Seven protons and ten neutrons in the 0h11/2 shell with J = 0 and J = 2 pairing: bounds on the lowest I = 3/2, T = 3/2 level

Seven protons and ten neutrons occupy one j = 11/2 orbit, a finite basis of 24 states. In MeV,
H = −n₀ − n₂,
where n_J counts the pairs of angular momentum J = 0, …, 11 (isospin 1 for even J, 0 for odd). Bound E, the lowest of the 57 levels with total spin I = 3/2 and isospin T = 3/2.

Bounds are rounded outwards (lower ones down, upper ones up), and the certificate's collected terms down. Gaps and percentages come from the printed numbers.

⟨H⟩ depends only on the mean n_J ≥ 0, so minimizing it under any conditions that every state obeys bounds E from below. There are 17·16/2 = 136 pairs, so E ≥ 136·(−1) = −136. Written as a sum over pairs, T² fixes Y = n₀ + n₂ + n₄ + n₆ + n₈ + n₁₀ at T(T + 1)/2 + 3·17·15/8 = 195/2. Likewise I² fixes X = 2 n₁ + 6 n₂ + 12 n₃ + 20 n₄ + 30 n₅ + 42 n₆ + 56 n₇ + 72 n₈ + 90 n₉ + 110 n₁₀ + 132 n₁₁ at I(I + 1) + 17·15·j(j + 1) = 15/4 + 36465/4 = 9120. These sum rules give −64.30, at n₂ ≈ 64.30, n₁₀ ≈ 33.20 and n₁₁ = 77/2.

The square of the rank-k multipole operator (k = 2, …, 11) can't be negative. Recoupled into pairs, it is G_k = 17 + 2 Σ R_k(J) n_J ≥ 0, with R_k(J) = −12(−1)^J{11/2 11/2 J; 11/2 11/2 k} (a 6j symbol). The isovector one (k ≥ 1) is G′_k = 51 + 2 (Σ_(J even) − 3 Σ_(J odd)) R_k(J) n_J ≥ 0. The seven holes form pairs too. In a channel of w = 2J + 1 (singlet) or 3(2J + 1) (triplet) states, reordering the operators counts h_J = n_J + w(1 − 2·17/24) ≥ 0 of them, so n₀ ≥ 5/4, n₁ ≥ 5/4, n₂ ≥ 25/4, n₃ ≥ 35/12, n₄ ≥ 45/4, n₅ ≥ 55/12, n₆ ≥ 65/4, n₇ ≥ 25/4, n₈ ≥ 85/4, n₉ ≥ 95/12, n₁₀ ≥ 105/4 and n₁₁ ≥ 115/12. The SO(5) quasi-spin Casimir gives n₀ = [(17 − v)(13 − v)/4 + t(t + 1) − 15/4]/12 at seniority v and reduced isospin t. State counting allows (v, t) = (3, 3/2), (3, 1/2), (5, 5/2), (5, 3/2), (5, 1/2) and (7, 3/2), with n₀ = 35/12, 8/3, 29/12, 2, 7/4 and 5/4, so n₀ ≤ 35/12.

Of these 34 inequalities the minimum violates 17. Each step imposes the violated one that raises the bound most. Only the closest runners-up are named, and bounds come from the unrounded minima.
1. G₁₁ = 17 − (1352078 n₀ − 1144066 n₁ + 817190 n₂ − 490314 n₃ + 245157 n₄ − 100947 n₅ + 33649 n₆ − 8855 n₇ + 1771 n₈ − 253 n₉ + 23 n₁₀ − n₁₁)/676039 is −60.7 there. Imposing G₁₁ ≥ 0 gives E ≥ −40.61, at n₁ ≈ 18.96, n₂ ≈ 40.60, n₁₀ ≈ 56.90 and n₁₁ ≈ 19.54. In its place, G′₁₁ (which was −27) would give −42.12, G′₁ (which was −227) would give −44.84 and G₃ (which was −52) would give −46.42.
2. G′₁₁ = 51 − (1352078 n₀ + 3432198 n₁ + 817190 n₂ + 1470942 n₃ + 245157 n₄ + 302841 n₅ + 33649 n₆ + 26565 n₇ + 1771 n₈ + 759 n₉ + 23 n₁₀ + 3 n₁₁)/676039 is −94.3 there. Imposing G′₁₁ ≥ 0 gives E ≥ −21.07, at n₂ ≈ 21.07, n₃ ≈ 4.78, n₅ ≈ 33.72, n₈ ≈ 12.71 and n₁₀ ≈ 63.72. In its place, G₃ (which was −92) would give −26.53, G′₄ (which was −85) would give −33.32 and G₅ (which was −39) would give −33.32.
3. Imposing n₄ ≥ 45/4 gives E ≥ −17.72, at n₂ ≈ 17.72, n₃ ≈ 5.26, n₄ = 45/4, n₅ ≈ 31.38, n₁₀ ≈ 68.53 and n₁₁ ≈ 1.86. In its place, n₀ ≥ 5/4 would give −20.25.
4. Imposing n₀ ≥ 5/4 gives E ≥ −16.91, at n₀ = 5/4, n₂ ≈ 15.65, n₃ ≈ 5.05, n₄ = 45/4, n₅ ≈ 32.38, n₁₀ ≈ 69.35 and n₁₁ ≈ 1.06. In its place, n₆ ≥ 65/4 would give −17.05.
5. Imposing n₆ ≥ 65/4 gives E ≥ −16.24, at n₀ = 5/4, n₂ ≈ 14.98, n₃ ≈ 7.81, n₄ = 45/4, n₅ ≈ 18.99, n₆ = 65/4, n₁₀ ≈ 53.77 and n₁₁ ≈ 11.70. In its place, G₃ (which was −32) would give −16.80.
6. Imposing n₈ ≥ 85/4 gives E ≥ −16.19, at n₀ = 5/4, n₂ ≈ 14.94, n₃ ≈ 9.95, n₄ = 45/4, n₅ ≈ 8.60, n₆ = 65/4, n₈ = 85/4, n₁₀ ≈ 32.56 and n₁₁ ≈ 19.95. In its place, G₃ (which was −7.4) would give −16.22.
7. Imposing n₁ ≥ 5/4 gains nothing, but moves the minimum to n₀ = 5/4, n₁ = 5/4, n₂ ≈ 14.94, n₃ ≈ 6.53, n₄ = 45/4, n₅ ≈ 11.03, n₆ = 65/4, n₈ = 85/4, n₁₀ ≈ 32.56 and n₁₁ ≈ 19.69.
8. Imposing n₇ ≥ 25/4 gains nothing, but moves the minimum to n₀ = 5/4, n₁ = 5/4, n₂ ≈ 14.94, n₃ ≈ 7.65, n₄ = 45/4, n₅ ≈ 5.06, n₆ = 65/4, n₇ = 25/4, n₈ = 85/4, n₁₀ ≈ 32.56 and n₁₁ ≈ 18.29.
9. Imposing n₉ ≥ 95/12 gains nothing, but moves the minimum to n₀ = 5/4, n₁ = 5/4, n₂ ≈ 14.94, n₃ ≈ 8.53, n₄ = 45/4, n₅ ≈ 0.761, n₆ = 65/4, n₇ = 25/4, n₈ = 85/4, n₉ = 95/12, n₁₀ ≈ 32.56 and n₁₁ ≈ 13.79.
10. G₃ = 17 − (6006 n₀ + 4998 n₁ + 3198 n₂ + 1006 n₃ − 1058 n₄ − 2450 n₅ − 2730 n₆ − 1722 n₇ + 294 n₈ + 2358 n₉ + 2574 n₁₀ − 2178 n₁₁)/3003 is −9.61 there. Imposing G₃ ≥ 0 gives E ≥ −16.17, at n₀ = 5/4, n₁ ≈ 4.81, n₂ ≈ 14.91, n₄ = 45/4, n₅ ≈ 1.90, n₆ = 65/4, n₇ = 25/4, n₈ ≈ 33.04, n₉ = 95/12, n₁₀ ≈ 20.80 and n₁₁ ≈ 17.63. In its place, n₅ ≥ 55/12 would give no gain.
11. G′₁ = 51 − (286 n₀ − 834 n₁ + 262 n₂ − 714 n₃ + 206 n₄ − 498 n₅ + 118 n₆ − 186 n₇ − 2 n₈ + 222 n₉ − 154 n₁₀ + 726 n₁₁)/143 is −44.6 there. Imposing G′₁ ≥ 0 gives E ≥ −14.84, at n₀ = 5/4, n₁ ≈ 3.42, n₂ ≈ 13.59, n₄ = 45/4, n₅ ≈ 7.57, n₆ ≈ 19.00, n₇ = 25/4, n₈ = 85/4, n₉ = 95/12, n₁₀ ≈ 31.16 and n₁₁ ≈ 13.34. In its place, n₅ ≥ 55/12 would give −15.68.
12. G₈ = 17 + (92378 n₀ − 646 n₁ − 47158 n₂ + 4522 n₃ + 36499 n₄ − 15485 n₅ − 25365 n₆ + 36411 n₇ − 22287 n₈ + 7681 n₉ − 1463 n₁₀ + 121 n₁₁)/46189 is −3.5 there. Imposing G₈ ≥ 0 gives E ≥ −14.58, at n₀ = 5/4, n₁ ≈ 3.44, n₂ ≈ 13.33, n₄ = 45/4, n₅ ≈ 5.10, n₆ ≈ 19.40, n₇ ≈ 9.53, n₈ = 85/4, n₉ = 95/12, n₁₀ ≈ 31.02 and n₁₁ ≈ 12.51. In its place, n₃ ≥ 35/12 would give −14.69.
13. G₅ = 17 − (14586 n₀ + 8466 n₁ − 102 n₂ − 5950 n₃ − 5695 n₄ − 307 n₅ + 4953 n₆ + 4269 n₇ − 2445 n₈ − 5625 n₉ + 4851 n₁₀ − 1089 n₁₁)/7293 is −4.60 there. Imposing G₅ ≥ 0 gives E ≥ −14.50, at n₀ = 5/4, n₁ ≈ 2.16, n₂ ≈ 13.24, n₃ ≈ 3.15, n₄ = 45/4, n₅ ≈ 3.77, n₆ ≈ 19.53, n₇ ≈ 8.53, n₈ = 85/4, n₉ = 95/12, n₁₀ ≈ 30.98 and n₁₁ ≈ 12.97. In its place, n₃ ≥ 35/12 would give −14.50.
14. Imposing n₅ ≥ 55/12 gives E ≥ −14.42, at n₀ = 5/4, n₁ ≈ 2.41, n₂ ≈ 13.16, n₃ ≈ 2.45, n₄ ≈ 11.69, n₅ = 55/12, n₆ ≈ 19.07, n₇ ≈ 8.11, n₈ = 85/4, n₉ = 95/12, n₁₀ ≈ 31.08 and n₁₁ ≈ 13.02.
15. Imposing n₃ ≥ 35/12 gives E ≥ −14.40, at n₀ ≈ 1.49, n₁ ≈ 2.27, n₂ ≈ 12.91, n₃ = 35/12, n₄ ≈ 11.43, n₅ = 55/12, n₆ ≈ 19.41, n₇ ≈ 7.62, n₈ = 85/4, n₉ = 95/12, n₁₀ ≈ 31.01 and n₁₁ ≈ 13.19.
Now all 34 hold, and G′₁₁, n₄ ≥ 45/4, n₀ ≥ 5/4, n₆ ≥ 65/4, n₁ ≥ 5/4 and n₇ ≥ 25/4 are no longer tight. For a certificate, subtract the conditions with rounded multipliers, collect terms, and give all 136 pairs the lowest coefficient:
H ≥ H − 0.39069 G₁₁ − 0.031845 h₈ − 0.28745 h₉ − 0.18632 G₃ − 0.016077 G′₁ − 0.18665 G₈ − 0.030666 G₅ − 0.12661 h₅ − 0.035349 h₃ − 0.28619 (Y − 195/2) − 0.0026773 (X − 9120)
≥ 41.63278 − 0.41199 n₀ − 0.41198 n₁ − 0.41198 n₂ − 0.41199 n₃ − 0.41198 n₄ − 0.41199 n₅ − 0.41198 n₆ − 0.41199 n₇ − 0.41198 n₈ − 0.41199 n₉ − 0.41199 n₁₀ − 0.41199 n₁₁
≥ 41.63278 − 136·0.41199 ≥ −14.40.
Leaving out one group at a time, the linear program falls to −16.63 without the odd-rank G_k, to −15.19 without the hole pairs, to −14.69 without the even-rank G_k and to −14.51 without the G′_k, and can spare seniority.

Trial states in this sector bound E from above. One of greatest G₂, with n_J ≈ 1.88, 1.79, 9.03, 3.83, 14.24, 5.25, 18.94, 6.73, 23.22, 8.29, 30.18, 12.60, gives E ≤ −10.91. The best I = 3/2, T = 3/2 vector in 2,585 determinants (2 s), with n_J ≈ 1.37, 1.55, 10.24, 3.41, 13.11, 5.56, 18.66, 7.34, 23.58, 9.28, 30.53, 11.36, gives E ≤ −11.61. The best vector's excess of 2.79 MeV over −14.40 comes from the certificate's terms (multiplier times value in the unrounded state), led by 0.39069·2.17 for G₁₁ (30%), 0.18665·2.85 for G₈ (19%), 0.18632·2.43 for G₃ (16%), 0.28745·1.36 for h₉ (14%) and 0.016077·11.4 for G′₁ (7%).

For O of the form a†a†a† (T1) or a†a†a (T2), the three-body terms of O†O + OO† ≥ 0 cancel, which leaves 61 matrix conditions on the n_J, of size ≤ 12. Step 15 violates 17, above all T2 at rank 5/2 and isospin 1/2. That one implies −58 n₀ − 44 n₁ − 31 n₂ + 26 n₃ + 71 n₄ + 16 n₅ − 8 n₆ − n₇ + 14 n₈ + 18 n₉ − 32 n₁₀ + 17 n₁₁ ≥ 0, where step 15 has −117, and this cut alone gives −14.27. With all 61, a minimum (uncertified) has n_J ≈ 1.68, 1.88, 11.10, 3.93, 12.92, 4.90, 18.88, 6.62, 22.09, 8.13, 30.82, 13.03.
conditions | E ≥ | gap | time
sum rules | −64.30 | 1916% | <1 ms
linear program | −14.40 | 101% | 4 ms
+ T1 | −14.40 | 101% | 30 ms
+ T2 | −12.79 | 43% | 0.1 s
Gaps to the upper bound are shares of the 2.75 MeV of binding below −8.86, the mean energy of all T = 3/2 states. So −12.79 ≤ E ≤ −11.61 MeV, with the lower bound from the T2 row, whose own certificate isn't printed.

Nearby spins have these numbers of levels, two lower bounds and upper bound.
I | levels | linear program | + T1, T2 | E ≤
1/2 | 29 | −14.41 | −12.74 | −11.38
3/2 | 57 | −14.40 | −12.79 | −11.61
5/2 | 82 | −14.39 | −12.81 | −11.80
7/2 | 105 | −14.37 | −12.78 | −11.94
9/2 | 123 | −14.35 | −12.74 | −11.89
11/2 | 138 | −14.32 | −12.69 | −11.71
13/2 | 146 | −14.28 | −12.63 | −11.56
15/2 | 152 | −14.24 | −12.56 | −11.39
The lowest T = 3/2 level lies at or below −11.94. Run on all 28 possible spins, listed or not, the linear program leaves I ≤ 43/2 for it, the least bound among the rest being −11.66 at I = 45/2. Adding T1 and T2 leaves I ≤ 25/2, the least bound among the rest being −11.89 at I = 27/2.